Barta's bound for the Heisenberg model on a 15-site fragment of the square lattice

For 15 spins 1/2, H = Σ Sᵢ·Sⱼ over 20 bonds: the path 3–4–…–7, the path 8–9–…–12, 1–4, 2–6, 3–8, 4–9, 5–10, 6–11, 7–12, 9–13, 10–14, 11–15, 13–14, 14–15. Bound the lowest energy E with total Sᶻ = 1/2, and the step from E to the lowest energy with Sᶻ = 3/2.

Bounds are rounded outwards (lower ones down, upper ones up) unless marked “about”. Errors and the step's range come from the printed bounds.

Rotating the sublattice {4,6,8,10,12,13,15} by π about z (Marshall) makes every exchange element −1/2, so E ≥ min Hψ/ψ for any ψ > 0 on the 6435 configurations with 7 spins down. By Lieb–Mattis the ground state has spin (8 − 7)/2 = 1/2, so E is its energy. If a counts antiparallel bonds, ψ = 1 has Hψ/ψ = 5 − a. As a is at most 20 and averages 20×2×7×8/(15×14) = 32/3, −15 ≤ E ≤ −5.666.

Take ψ = tᵃ with t = 1.27. Exchanging an antiparallel bond's spins adds −½t^(the change in a) to the diagonal energy. The worst configuration at each a:
a | configurations | down spins of the worst | Hψ/ψ
20 | 1 | {4,6,8,10,12,13,15} | −5 − ½(2t⁻² + 4t⁻³ + 6t⁻⁴ + 4t⁻⁵ + 4t⁻⁶) ≥ −8.832
19 | 2 | {1,3,5,7,9,11,14} | −4.5 − ½(3t⁻² + 4t⁻³ + 6t⁻⁴ + 3t⁻⁵ + 3t⁻⁶) ≥ −8.372
18 | 4 | {4,6,7,8,10,13,15} | −4 − ½(t² + t⁻¹ + 3t⁻² + 4t⁻³ + 4t⁻⁴ + 3t⁻⁵ + 2t⁻⁶) ≥ −8.568
17 | 26 | {2,4,7,8,10,11,13} | −3.5 − ½(1 + 4t⁻¹ + 5t⁻² + 2t⁻³ + 4t⁻⁴ + t⁻⁶) ≥ −8.501
16 | 49 | {2,3,4,7,9,11,14} | −3 − ½(t³ + t + 1 + t⁻¹ + 5t⁻² + 3t⁻³ + 4t⁻⁴) ≥ −8.604
15 | 145 | {4,5,6,8,12,13,15} | −2.5 − ½(t⁵ + 4t⁻¹ + 10t⁻²) ≥ −8.827
14 | 331 | {4,6,8,9,12,13,15} | −2 − ½(t⁶ + t + 1 + 3t⁻¹ + 4t⁻² + 2t⁻³ + 2t⁻⁴) ≥ −8.527
13 | 595 | {4…8,13,15} | −1.5 − ½(t⁵ + 2t² + t + 1 + 3t⁻¹ + 5t⁻²) ≥ −8.631
12 | 967 | {1,5,6,8,11,13,15} | −1 − ½(3t² + 5t + 3 + t⁻¹) ≥ −8.489
11 | 1232 | {3…7,13,15} | −0.5 − ½(t⁵ + 4t² + 2t + 2 + 2t⁻¹) ≥ −8.436
10 | 1262 | {1,2,8…12} | −½(2t³ + 6t² + 2t) ≥ −8.158
9 | 912 | {2,8…13} | 0.5 − ½(t⁶ + t³ + 4t² + 3t) ≥ −7.753
8 | 558 | {8…13,15} | 1 − ½(2t⁶ + t³ + 2t² + 3t⁻¹) ≥ −7.015
7 | 229 | {7,8,9,10,12,13,14} | 1.5 − ½(t⁶ + t⁴ + 2t³ + 3t²) ≥ −6.367
6 | 87 | {3,4,7,8,9,12,13} | 2 − ½(t⁶ + 2t⁴ + 2t³ + t) ≥ −5.383
5 | 27 | {1…7} | 2.5 − ½(2t⁶ + t⁵ + 2t²) ≥ −4.961
4 | 8 | {1,2,3,4,8,9,13} | 3 − ½(t⁶ + t⁵ + 2t³) ≥ −2.799
So E ≥ −8.832. Raising t worsens the row a = 15, and lowering it a = 20. Numerically, those values of a hold 14% and 12% of the true state's weight.

For comparison, H is the sum of the stars of 2 and 4 bonds around {4,6,8,10,12,13,15}, with the minima −(2 + 2)/4 and −(4 + 2)/4, so E ≥ −4×1 − 3×1.5 = −8.5.

The eigenvector certifies −7.64096 ≤ E ≤ −7.64095. Barta's and Rayleigh's bounds, each optimized, with parameters counted after symmetry and errors relative to that upper end:
  tᵃ (1 parameter): −8.827 (16%) and −7.234 (5.3%)
  a factor per bond and site (19 parameters, 0.3 s): −8.283 (8.4%) and −7.452 (2.5%)
  + pairs at distance 2 (36 parameters, 0.4 s): −8.083 (5.8%) and −7.545 (1.3%)
  + all pairs (56 parameters, 2 s): −7.943 (4.0%) and −7.593 (0.63%)
Rayleigh's best t is about 1.403, and at its unrounded value Barta's bound is about −11.1.

With 6 spins down, such functions give [−7.567, −7.177]. So by them alone the step lies between −7.567 + 7.593 = 0.026 and −7.177 + 7.943 = 0.766. That sector's eigenvector certifies [−7.21058, −7.21057], and the two eigenvectors narrow the difference to [0.43037, 0.43039].